LiH₂⁴⁺ as an unsymmetric line, lowest π state: a lower bound from the local energy of a combination of Slater functions

An electron moves around these fixed nuclei, with positions (x, y, z) in bohr:
  1: charge 3 at (0, 0, 0.02)
  2: charge 1 at (0, 0, 1.42)
  3: charge 1 at (0, 0, −1.94)
E is the lowest level that is odd in x. In atomic units, without the constant repulsion between the nuclei, H = −∇²/2 + V, where V is the sum over the nuclei of −(charge)/(distance from the nucleus). The lowest such state is χ = x times a positive function, as it has no nodes beyond those that its symmetry forces. Since ∇²χ = 0, ∇²(χf) = χΔf, where Δf = ∇²f + 2∇χ·∇f/χ.
A variational calculation with many Gaussians gives E ≈ −2.1165 (computed). The task is to prove a lower bound without a basis set.

Terms that are alike share a coefficient, and are written as sums:
  Σ is over all the nuclei
  Σ_A is over nucleus 1
  Σ_B is over nucleus 2
  Σ_C is over nucleus 3
  Σ_K is over the pair (1, 2), 1.4 apart
  Σ_L is over the pair (1, 3), 2.0 apart
  Σ_M is over the pair (2, 3), 3.4 apart
  Σ_T is over the triple (1, 2, 3)
Inside a sum, a, b and d are the electron's distances from the first, second and third nucleus. So |∇a| = 1 and Δa = 4/a, and c = ∇a·∇b is the cosine of the angle between the directions to the two nuclei. Also r² = x² + y² + z².

For a positive function P, which may have cusps but no kink across a surface, the local energy of φ = χP is
  W = Hφ/φ = V − ΔP/(2P).
For any state ψ of this symmetry, integration by parts gives ⟨ψ|H − W|ψ⟩ = ∫|∇ψ − ψ∇φ/φ|²/2 ≥ 0, so E ≥ inf W (Barta's inequality). If P is a linear combination of fixed functions, W ≥ a given bound is one linear constraint on the coefficients for each point, so the best bound comes from linear programs, and needs no integrals. Only a few constraints are active. Adding a multiple of f to P changes W at the rate ((V − W)f − Δf/2)/P. The sum of these rates, weighted by the active constraints' Lagrange multipliers, is the rate at which the best bound starts to change, so it gives the coefficient's sign. The exception is an f that outgrows P far away, as a negative coefficient would then make P negative. Limits are for ε → 0⁺. Where W diverges, the constraint is that its leading coefficient is not negative, and the rates are those of that coefficient. The rates use the printed coefficients. Multipliers and optimized values are only computed. The multipliers add up to 1, apart from those where W diverges, and negligible ones are left out. “Proved” means that P > 0 and W ≥ the bound were verified for all configurations by interval arithmetic on boxes, with 1/r as a coordinate far away, and with each pole bounded through its coefficient. Proved bounds are rounded down, and the gaps and their percentages come from the bounds and E as printed.

Far away, W tends to −k²/2 if P falls off as exp(−kr), so the bound can only approach E if k ≤ √(−2E) ≈ 2.06. Start with equal orbitals on all the nuclei, P = Σ(exp(−1.9a)). At a nucleus, W has a pole with coefficient 3.8/P minus the charge. For one nucleus of each kind:
  nucleus 1: P ≈ 1.094, coefficient 0.473
  nucleus 2: P ≈ 1.072, coefficient 2.545
  nucleus 3: P ≈ 1.026, coefficient 2.704
No pole is negative, and E ≥ −2.89 is proved, which leaves a gap of 0.77 to the computed E. W is lowest at (0, 0, 0.5), 0.48 from nucleus 1, which is constraint (1).

Each new term comes from a scan of simple ones, with exponents and constants sized from the variational calculation. Every candidate in turn is added, with all the coefficients roughly optimized, and is set aside if that fails or makes them very large. One of the rest is picked by how close its bound comes to the computed E, with a penalty for a long formula. The other candidates shown are sampled afterwards, favouring those that gain, but leaving out any that beat it or nearly tie. Pairs of the candidates shown are tried too, though some may be skipped. A pair is kept only if it looks clearly better than those tried that include the term picked and have no tiny coefficient. The search also tries dropping a term that it added earlier. These tries are reported only when they are adopted.

Round 1. About 120 candidates are tried for a term βf, including these:
  f = Σ_A(exp(−1.9a)/(3 + a)), Δf = Σ_A((−7.6/(a(3 + a)) + 3.61/(3 + a) − 4/(a(3 + a)²) + 3.8/(3 + a)² + 2/(3 + a)³) exp(−1.9a)).
  f = Σ_A(exp(−3a)), Δf = Σ_A((9 − 12/a) exp(−3a)).
  f = Σ_L(a² exp(−1.9b)), Δf = Σ_L((10 − 7.6a²/b + 3.61a² − 7.6ac) exp(−1.9b)). It outgrows P far away, so β ≥ 0.
  f = Σ_A(exp(−1.9a)/(1 + a)), Δf = Σ_A((−7.6/(a(1 + a)) + 3.61/(1 + a) − 4/(a(1 + a)²) + 3.8/(1 + a)² + 2/(1 + a)³) exp(−1.9a)).
With all the coefficients optimized again:
  f | rate at (1) | best β | bound
  Σ_A(exp(−1.9a)/(3 + a)) | 0.35 | 9.8 | −2.48
  Σ_A(exp(−3a)) | 1.3 | 0.99 | −2.64
  Σ_L(a² exp(−1.9b)) | −0.072 | no gain (meaning under about 1% of what is left to gain)
  Σ_A(exp(−1.9a)/(1 + a)) | 1.1 | 2.9 | −2.56
Keep Σ_A(exp(−1.9a)/(3 + a)), so that P = Σ(exp(−1.9a)) + β Σ_A(exp(−1.9a)/(3 + a)).
With β = 10, E ≥ −2.49 is proved, which leaves a gap of 0.37.
At the optimum, the active constraint is:
  (1) (0, 0, −0.97), 0.97 from nucleus 3: multiplier 1

Round 2. About 120 candidates are tried for a term γf, including these:
  f = Σ_M(exp(−0.95a − 0.95b)), Δf = Σ_M((−3.8/a − 3.8/b + 1.805(1 + c)) exp(−0.95a − 0.95b)).
  f = Σ_M((a − b)² exp(−0.95a − 0.95b)), Δf = Σ_M((8(a − b)/a − 3.8(a − b)²/a − 8(a − b)/b − 3.8(a − b)²/b + 4(1 − c) + 1.805(1 + c)(a − b)²) exp(−0.95a − 0.95b)).
  f = Σ_A(exp(−1.9a)/(1 + a)).
  f = Σ_M(exp(−1.5a − 1.5b)), Δf = Σ_M((−6/a − 6/b + 4.5 + 4.5c) exp(−1.5a − 1.5b)).
  f = Σ_L((a + b) exp(−0.95a − 0.95b)), Δf = Σ_L((4/a − 3.8(a + b)/a + 4/b − 3.8(a + b)/b − 3.8(1 + c) + 1.805(1 + c)(a + b)) exp(−0.95a − 0.95b)). It outgrows P far away, so γ ≥ 0.
  f = Σ_L(a exp(−1.9b)), Δf = Σ_L((4/a − 7.6a/b + 3.61a − 3.8c) exp(−1.9b)). It outgrows P far away, so γ ≥ 0.
With all the coefficients optimized again:
  f | rate at (1) | best γ | bound
  Σ_M(exp(−0.95a − 0.95b)) | 0.044 | 2.3 | −2.40
  Σ_M((a − b)² exp(−0.95a − 0.95b)) | 0.058 | 0.33 | −2.47
  Σ_A(exp(−1.9a)/(1 + a)) | −0.017 | −3.4 | −2.43
  Σ_M(exp(−1.5a − 1.5b)) | 0.022 | 14 | −2.39
  Σ_L((a + b) exp(−0.95a − 0.95b)) | −0.088 | no gain
  Σ_L(a exp(−1.9b)) | −0.86 | no gain
Keep Σ_M(exp(−1.5a − 1.5b)), so that P = Σ(exp(−1.9a)) + β Σ_A(exp(−1.9a)/(3 + a)) + γ Σ_M(exp(−1.5a − 1.5b)).
With γ = 10 and β = 5, E ≥ −2.4 is proved, which leaves a gap of 0.28.
At the optimum, the active constraint is:
  (1) (1.8, 0, −0.3), 1.8 from nucleus 1: multiplier 1

Round 3. About 120 candidates are tried for a term δf, including these:
  f = Σ_M(exp(−0.95a − 0.95b)).
  f = Σ_M(exp(−1.9b)/(3 + a)), Δf = Σ_M((−7.6/(b(3 + a)) + 3.61/(3 + a) − 4/(a(3 + a)²) + 3.8c/(3 + a)² + 2/(3 + a)³) exp(−1.9b)).
  f = Σ_C(exp(−1.9a)/(3 + a)), Δf = Σ_C((−7.6/(a(3 + a)) + 3.61/(3 + a) − 4/(a(3 + a)²) + 3.8/(3 + a)² + 2/(3 + a)³) exp(−1.9a)).
  f = Σ_M(a² exp(−1.9b)), Δf = Σ_M((10 − 7.6a²/b + 3.61a² − 7.6ac) exp(−1.9b)). It outgrows P far away, so δ ≥ 0.
  f = Σ_L((b² − a²) exp(−3b)), Δf = Σ_L((12a²/b − 24b − 9a² + 12ac + 9b²) exp(−3b)).
With all the coefficients optimized again:
  f | rate at (1) | best δ | bound
  Σ_M(exp(−0.95a − 0.95b)) | 0.054 | 81 | −2.240
  Σ_M(exp(−1.9b)/(3 + a)) | −0.0045 | −3.9 | −2.372
  Σ_C(exp(−1.9a)/(3 + a)) | −0.011 | −2.6 | −2.361
  Σ_M(a² exp(−1.9b)) | −0.70 | no gain
  Σ_L((b² − a²) exp(−3b)) | 0.019 | 0.15 | −2.385
Keep Σ_M(exp(−0.95a − 0.95b)), so that P = Σ(exp(−1.9a)) + β Σ_A(exp(−1.9a)/(3 + a)) + γ Σ_M(exp(−1.5a − 1.5b)) + δ Σ_M(exp(−0.95a − 0.95b)).
With δ = 80, γ = 400 and β = 110, E ≥ −2.242 is proved, which leaves a gap of 0.13.
At the optimum, the active constraints are:
  (1) (0.9, 0, 0.4), 0.98 from nucleus 1: multiplier 0.7
  (2) (1.6, 0, 1.4), 1.6 from nucleus 2: multiplier 0.3

Round 4. So far k = 1.9. Try other values in P = Σ(exp(−ka)) + β Σ_A(exp(−ka)/(3 + a)) + γ Σ_M(exp(−1.5a − 1.5b)) + δ Σ_M(exp(−0.5ka − 0.5kb)), optimizing the coefficients for each:
  k = 1.4: −2.378
  k = 1.6: −2.238
  k = 1.7: −2.230
  k = 1.9: −2.240
  k = 2: −2.259
Keep k = 1.7, so that P = Σ(exp(−1.7a)) + β Σ_A(exp(−1.7a)/(3 + a)) + γ Σ_M(exp(−1.5a − 1.5b)) + δ Σ_M(exp(−0.85a − 0.85b)).
With δ = 20, γ = 330 and β = 73, E ≥ −2.23 is proved, which leaves a gap of 0.11.
At the optimum, the active constraints are:
  (1) (1.3, 0, 1), 1.4 from nucleus 2: multiplier 0.72
  (2) (0, 0, 0.6), 0.58 from nucleus 1: multiplier 0.28

Round 5. About 120 candidates are tried for a term ηf, including these:
  f = Σ_T(exp(−0.57a − 0.57b − 0.57d)).
  f = z exp(−3√(5 + r²)), Δf = (9r²z/(5 + r²) + 3r²z/((5 + r²)√(5 + r²)) − 21z/√(5 + r²)) exp(−3√(5 + r²)).
  f = Σ_C(a² exp(−3a)), Δf = Σ_C((10 − 24a + 9a²) exp(−3a)).
  f = Σ_M(b exp(−1.7a)), Δf = Σ_M((4/b − 6.8b/a + 2.89b − 3.4c) exp(−1.7a)). It outgrows P far away, so η ≥ 0.
  f = Σ_M((b − a) exp(−1.7b)), Δf = Σ_M((−4/a + 4/b − 6.8(b − a)/b + 3.4(c − 1) + 2.89(b − a)) exp(−1.7b)).
  f = Σ_L(b² exp(−1.7a)), Δf = Σ_L((10 − 6.8b²/a + 2.89b² − 6.8bc) exp(−1.7a)). It outgrows P far away, so η ≥ 0.
  f = Σ_K(exp(−1.36a − 0.34b)), Δf = Σ_K((−5.44/a − 1.36/b + 0.1156(17 + 8c)) exp(−1.36a − 0.34b)).
With all the coefficients optimized again:
  f | rates at (1), (2) | weighted sum | best η | bound
  Σ_T(exp(−0.57a − 0.57b − 0.57d)) | 0.0037, −0.0084 | 0.00031 | 14 | −2.224
  z exp(−3√(5 + r²)) | 0.00017, −0.000018 | 0.00012 | 420 | −2.193
  Σ_C(a² exp(−3a)) | −0.00067, −0.0014 | −0.00087 | −2.3 | −2.228
  Σ_M(b exp(−1.7a)) | 0.041, −0.15 | −0.012 | no gain
  Σ_M((b − a) exp(−1.7b)) | 0.00097, −0.0034 | −0.00025 | no gain
  Σ_L(b² exp(−1.7a)) | 0.15, 0.088 | 0.13 | 0.37 | −2.193
  Σ_K(exp(−1.36a − 0.34b)) | 0.0095, 0.013 | 0.010 | 9.9 | −2.173
Keep Σ_K(exp(−1.36a − 0.34b)), so that P = Σ(exp(−1.7a)) + β Σ_A(exp(−1.7a)/(3 + a)) + γ Σ_M(exp(−1.5a − 1.5b)) + δ Σ_M(exp(−0.85a − 0.85b)) + η Σ_K(exp(−1.36a − 0.34b)).
With η = 10, δ = 9, γ = 280 and β = 65, E ≥ −2.174 is proved, which leaves a gap of 0.058.
At the optimum, the active constraints are:
  (1) (1.3, 0, 1.1), 1.3 from nucleus 2: multiplier 0.59
  (2) (0, 0, −0.6), 0.62 from nucleus 1: multiplier 0.28
  (3) (1.6, 0, −0.8), 1.8 from nucleus 1: multiplier 0.13

Round 6. About 110 candidates are tried for a term ζf, including these:
  f = Σ_B(exp(−1.7a)), Δf = Σ_B((2.89 − 6.8/a) exp(−1.7a)).
  f = Σ_L(exp(−1.7a)/(3 + b)), Δf = Σ_L((−6.8/(a(3 + b)) + 2.89/(3 + b) − 4/(b(3 + b)²) + 3.4c/(3 + b)² + 2/(3 + b)³) exp(−1.7a)).
  f = Σ_M(exp(−0.85a − 1.7b)), Δf = Σ_M((−3.4/a − 6.8/b + 0.7225(5 + 4c)) exp(−0.85a − 1.7b)).
  f = Σ_L(ab exp(−3a − 3b)), Δf = Σ_L((4a/b + 4b/a − 6a(3 + c) − 6b(3 + c) + 2c + 18ab(1 + c)) exp(−3a − 3b)).
  f = Σ_C(a exp(−1.7a)), Δf = Σ_C((4/a − 10.2 + 2.89a) exp(−1.7a)). It outgrows P far away, so ζ ≥ 0.
  f = Σ_M((b² − a²) exp(−3b)), Δf = Σ_M((12a²/b − 24b − 9a² + 12ac + 9b²) exp(−3b)).
  f = Σ_M(a exp(−1.7b)), Δf = Σ_M((4/a − 6.8a/b + 2.89a − 3.4c) exp(−1.7b)). It outgrows P far away, so ζ ≥ 0.
With all the coefficients optimized again:
  f | rates at (1), (2), (3) | weighted sum | best ζ | bound
  Σ_B(exp(−1.7a)) | 0.022, −0.011, −0.0037 | 0.0094 | 2.4 | −2.167
  Σ_L(exp(−1.7a)/(3 + b)) | −0.0011, 0.0058, 0.00053 | 0.0010 | 47 | −2.157
  Σ_M(exp(−0.85a − 1.7b)) | −0.00023, −0.0015, 0.00039 | −0.00051 | −45 | −2.162
  Σ_L(ab exp(−3a − 3b)) | −0.0000071, 0.0011, −0.00011 | 0.00029 | 27 | −2.170
  Σ_C(a exp(−1.7a)) | −0.0044, −0.033, 0.012 | −0.010 | no gain
  Σ_M((b² − a²) exp(−3b)) | −0.00029, 0.047, 0.034 | 0.017 | 0.077 | −2.172
  Σ_M(a exp(−1.7b)) | −0.0047, −0.076, −0.023 | −0.027 | no gain
Keep Σ_L(exp(−1.7a)/(3 + b)), so that P = Σ(exp(−1.7a)) + β Σ_A(exp(−1.7a)/(3 + a)) + γ Σ_M(exp(−1.5a − 1.5b)) + δ Σ_M(exp(−0.85a − 0.85b)) + η Σ_K(exp(−1.36a − 0.34b)) + ζ Σ_L(exp(−1.7a)/(3 + b)).
With ζ = 50, η = 20, δ = 8, γ = 260 and β = 43, E ≥ −2.158 is proved, which leaves a gap of 0.042.
At the optimum, the active constraints are:
  (1) (0.9, 0, −0.1), 0.91 from nucleus 1: multiplier 0.61
  (2) (1.6, 0, −1.3), 1.7 from nucleus 3: multiplier 0.24
  (3) (1, 0, 1.3), 1.0 from nucleus 2: multiplier 0.15

Round 7. About 110 candidates are tried for a term κf, including these:
  f = exp(−1.7√(5 + r²)), Δf = (2.89r²/(5 + r²) + 1.7r²/((5 + r²)√(5 + r²)) − 8.5/√(5 + r²)) exp(−1.7√(5 + r²)).
  f = Σ_L(ab exp(−1.5a − 1.5b)), Δf = Σ_L((4a/b + 4b/a − 9a − 9b + 2c + 4.5ab − 3ac − 3bc + 4.5abc) exp(−1.5a − 1.5b)).
  f = Σ_B(a³ exp(−1.7a)), Δf = Σ_B((18a − 17a² + 2.89a³) exp(−1.7a)). It outgrows P far away, so κ ≥ 0.
  f = Σ_M((b² − a²) exp(−3b)).
  f = Σ_C(a³ exp(−1.7a)), Δf = Σ_C((18a − 17a² + 2.89a³) exp(−1.7a)). It outgrows P far away, so κ ≥ 0.
With all the coefficients optimized again:
  f | rates at (1), (2), (3) | weighted sum | best κ | bound
  exp(−1.7√(5 + r²)) | −0.0013, 0.0018, −0.00015 | −0.00038 | −87 | −2.146
  Σ_L(ab exp(−1.5a − 1.5b)) | −0.00080, 0.0067, −0.00092 | 0.00098 | 5.3 | −2.152
  Σ_B(a³ exp(−1.7a)) | −0.052, 0.017, −0.15 | −0.050 | no gain
  Σ_M((b² − a²) exp(−3b)) | 0.0033, 0.067, −0.00022 | 0.018 | 0.065 | −2.155
  Σ_C(a³ exp(−1.7a)) | −0.048, 0.054, −0.025 | −0.020 | no gain
Keep exp(−1.7√(5 + r²)), so that P = Σ(exp(−1.7a)) + β Σ_A(exp(−1.7a)/(3 + a)) + γ Σ_M(exp(−1.5a − 1.5b)) + δ Σ_M(exp(−0.85a − 0.85b)) + η Σ_K(exp(−1.36a − 0.34b)) + ζ Σ_L(exp(−1.7a)/(3 + b)) + κ exp(−1.7√(5 + r²)).
With κ = −90, ζ = 190, η = 50, δ = 38, γ = 200 and β = 5, E ≥ −2.147 is proved, which leaves a gap of 0.031.
At the optimum, the active constraints are:
  (1) (1.5, 0, −0.6), 1.6 from nucleus 1: multiplier 0.55
  (2) (0.8, 0, 0.3), 0.85 from nucleus 1: multiplier 0.41
  (3) (0.6, 0, 1.7), 0.66 from nucleus 2: multiplier 0.04

Round 8. The term Σ_A(exp(−1.7a)/(3 + a)) now adds little, as the others alone can reach −2.1456.
Drop it, so that P = Σ(exp(−1.7a)) + γ Σ_M(exp(−1.5a − 1.5b)) + δ Σ_M(exp(−0.85a − 0.85b)) + η Σ_K(exp(−1.36a − 0.34b)) + ζ Σ_L(exp(−1.7a)/(3 + b)) + κ exp(−1.7√(5 + r²)).
With κ = −90, ζ = 190, η = 51, δ = 37.4 and γ = 150, E ≥ −2.147 is proved, which leaves a gap of 0.031.
At the optimum, the active constraints are:
  (1) (1.5, 0, −0.6), 1.6 from nucleus 1: multiplier 0.55
  (2) (0.8, 0, 0.3), 0.85 from nucleus 1: multiplier 0.41
  (3) (0.6, 0, 1.7), 0.66 from nucleus 2: multiplier 0.04

Round 9. About 110 candidates are tried for a term βf, including these:
  f = z exp(−3√(5 + r²)).
  f = Σ_L(exp(−1.7a)/(1 + b)), Δf = Σ_L((−6.8/(a(1 + b)) + 2.89/(1 + b) − 4/(b(1 + b)²) + 3.4c/(1 + b)² + 2/(1 + b)³) exp(−1.7a)).
  f = Σ_L((b² − a²) exp(−3b)).
  f = Σ_M(a² exp(−1.7b)), Δf = Σ_M((10 − 6.8a²/b + 2.89a² − 6.8ac) exp(−1.7b)). It outgrows P far away, so β ≥ 0.
With all the coefficients optimized again:
  f | rates at (1), (2), (3) | weighted sum | best β | bound
  z exp(−3√(5 + r²)) | −0.000045, 0.000014, 0.000019 | −0.000018 | −680 | −2.1394
  Σ_L(exp(−1.7a)/(1 + b)) | 0.00011, −0.00047, −0.0020 | −0.00021 | −44 | −2.1362
  Σ_L((b² − a²) exp(−3b)) | 0.0023, −0.00046, −0.000086 | 0.0011 | no gain
  Σ_M(a² exp(−1.7b)) | −0.052, −0.011, −0.0015 | −0.033 | no gain
Keep Σ_L(exp(−1.7a)/(1 + b)), so that P = Σ(exp(−1.7a)) + γ Σ_M(exp(−1.5a − 1.5b)) + δ Σ_M(exp(−0.85a − 0.85b)) + η Σ_K(exp(−1.36a − 0.34b)) + ζ Σ_L(exp(−1.7a)/(3 + b)) + κ exp(−1.7√(5 + r²)) + β Σ_L(exp(−1.7a)/(1 + b)).
With β = −44, κ = −60, ζ = 222, η = 34, δ = 23.7 and γ = 184, E ≥ −2.1368 is proved, which leaves a gap of 0.020.

In all, P = Σ(exp(−1.7a)) + 184 Σ_M(exp(−1.5a − 1.5b)) + 23.7 Σ_M(exp(−0.85a − 0.85b)) + 34 Σ_K(exp(−1.36a − 0.34b)) + 222 Σ_L(exp(−1.7a)/(3 + b)) − 60 exp(−1.7√(5 + r²)) − 44 Σ_L(exp(−1.7a)/(1 + b))
gives E ≥ −2.1368. The gap is 0.96% of the binding energy, −E.